Is there a complete gap above band 1 of a rectangular lattice with plane group p2mm?

An atom in the infinite continuum has H = −∇² + V with

V = −2.5 cos x − 2 cos x cos y − 2 cos 2x.

The coordinates are the phases bᵢ·r of the cell's reciprocal basis, so ∇² = ∂x² + 2∂y², with energies in units of ħ²b₁²/2m. Reciprocal vectors G = (h, j) have integer entries, and |G|² = h² + 2j². Bound Δ = min E₂(k) − max E₁(k), over the whole Brillouin zone of the primitive cell.

Bounds are rounded outwards (lower ones down, upper ones up), and squared distances are rounded up. Percentages and bounds on Δ come from the printed numbers, unless marked “before rounding” or “by slope”.

Term by term, V ≥ v = −(2.5×1 + 2×1 + 2×1) = −6.5. Treated as separate oscillators (uncertified), the wells give Δ ≈ 2.8.

well at (in units of π) | per primitive cell | V | curvatures κ | quanta √(2κ) | lowest level
(0, 0) | 1 | −6.50 | 4.00, 12.5 | 2.83, 5.00 | −2.59
(1, 1) | 1 | −1.50 | 4.00, 7.50 | 2.83, 3.87 | 1.85

Symmetry and time reversal leave 1/4 of the zone, a quadrilateral with corners Γ = (0, 0), X = (1/2, 0), Y = (0, 1/2) and S = (1/2, 1/2), where |k|² ≤ 3/4. Plane waves up to a cutoff give upper bounds. On the rest H(k) ≥ d(G) = (|G| − |k|max)² − 6.5. If every d exceeds −0.5, subtracting Σ V|G⟩⟨G|V/(d + 0.5) over them (Schur) gives a lower matrix, whose levels below −0.5 are lower bounds at every k. Where a coarse search puts the edges, the two matrices give:

G² up to | waves | least d | E₁ at S | E₂ at Y
4 | 11 | (√6 − 0.866)² − 6.5 ≈ −4.0 | ≤ −2.37, no lower bound | ≤ −0.77, no lower bound
11 | 27 | (√12 − 0.866)² − 6.5 ≈ 0.3 | [−4.28, −2.91] | [−2.25, −1.25]
22 | 51 | (√24 − 0.866)² − 6.5 ≈ 9.8 | [−2.9693, −2.9635] | [−1.3018, −1.2990]
44 | 101 | (√48 − 0.866)² − 6.5 ≈ 30.3 | [−2.96648, −2.96646] | [−1.30038, −1.30037]

With 101 waves, the symmetry points and corners show that Δ ≤ −1.3 + 2.97 = 1.67:

k | levels for V = 0 | E₁ | E₂
Γ | 0, 1 (×2) | [−3.05, −3.04] | [−0.57, −0.56]
X | 1/4 (×2) | [−3.05, −3.04] | [−0.57, −0.56]
Y | 1/2 (×2) | [−2.97, −2.96] | [−1.31, −1.30]
S | 3/4 (×4) | [−2.97, −2.96] | [−1.30, −1.29]

In between, use that H(k) − |k|² is affine in k. Cut the domain into six cells and freeze the lowest state of each centre. Its energy is at least E₁ and convex in k, so the corners prove E₁ ≤ −2.88:

corners | top Ritz value there
Γ, (0, 1/4), (1/4, 1/4) | −2.99, −2.98, −2.96
Γ, X, (1/4, 1/4) | −2.97, −2.97, −2.96
(0, 1/4), Y, (1/4, 1/4) | −2.98, −2.88, −2.96
(1/4, 1/4), Y, S | −2.93, −2.88, −2.88
(1/4, 1/4), X, (1/2, 1/4) | −2.96, −2.99, −2.98
(1/4, 1/4), (1/2, 1/4), S | −2.96, −2.98, −2.88

For E₂, cut the domain afresh, and in each cell add to the lower matrix a large multiple of the projector on the centre's lowest state. That has rank one, so the least eigenvalue μ is still at most E₂. For any point c, μ − |k − c|² is concave in k, so its least value at the corners bounds the whole cell. With rounded entries this gives E₂ ≥ −1.39:

corners | μ there | c | squared distance to c | least difference
Γ, (0, 1/4), (1/4, 1/4) | −0.60, −1.06, −1.06 | (0.12, 0.25) | 0.14, 0.02, 0.02 | −1.08
Γ, X, (1/4, 1/4) | −0.58, −0.58, −1.08 | (1/4, 1/4) | 0.19, 0.19, 0 | −1.08
(0, 1/4), Y, (1/4, 1/4) | −1.06, −1.38, −1.06 | Y | 0.13, 0, 0.19 | −1.38
(1/4, 1/4), Y, S | −1.11, −1.32, −1.32 | (0.25, 0.5) | 0.13, 0.07, 0.07 | −1.39
(1/4, 1/4), X, (1/2, 1/4) | −1.06, −0.60, −1.06 | (0.38, 0.25) | 0.02, 0.14, 0.02 | −1.08
(1/4, 1/4), (1/2, 1/4), S | −1.06, −1.06, −1.37 | S | 0.19, 0.13, 0 | −1.37

Conversely, E₁ ≥ −2.96648 at S and E₂ ≤ −1.30037 at Y, so Δ ≤ 1.66611. The slack is the distance to that, as a share of its size. Now bisect the worst cell repeatedly, each half keeping its parent's bound if that is better. Here the corner values and distances aren't rounded. For comparison, the last column uses only that √(E + 6.5) has slope at most 1 in k, with at least as many cells.

cells | max E₁ ≤ | min E₂ ≥ | Δ ≥ | slack | time | Δ ≥, by slope
2 + 2 | −2.70 | −1.52 | 1.18 | 29% | 21 ms | −2.38
6 + 6 | −2.88 | −1.39 | 1.49 | 11% | 85 ms | −0.60
24 + 24 | −2.954 | −1.310 | 1.644 | 1.3% | 0.4 s | 0.60
100 + 100 | −2.9652 | −1.3007 | 1.6645 | 0.097% | 1.6 s | 1.17
400 + 100 | −2.96642 | −1.30069 | 1.66573 | 0.023% | 3.0 s | 1.46

So 1.66573 ≤ Δ ≤ 1.66611, and the gap is complete. Before rounding, the cutoff's uncertainty in the two levels behind the upper bound makes up 1.7% of this interval. The cells that could still hold the edges are too spread out to locate them. The oscillator estimate is about 1.7 times the gap.

The same proof at other depths gives:

V scaled by | max E₁ | min E₂ | Δ
0.25 | [0.10, 0.11] | [0.36, 0.37] | [0.25, 0.27]
0.5 | [−0.81, −0.80] | [−0.05, −0.03] | [0.75, 0.78]
0.75 | [−1.85, −1.84] | [−0.62, −0.61] | [1.22, 1.24]
1 | [−2.96648, −2.96642] | [−1.30069, −1.30037] | [1.66573, 1.66611]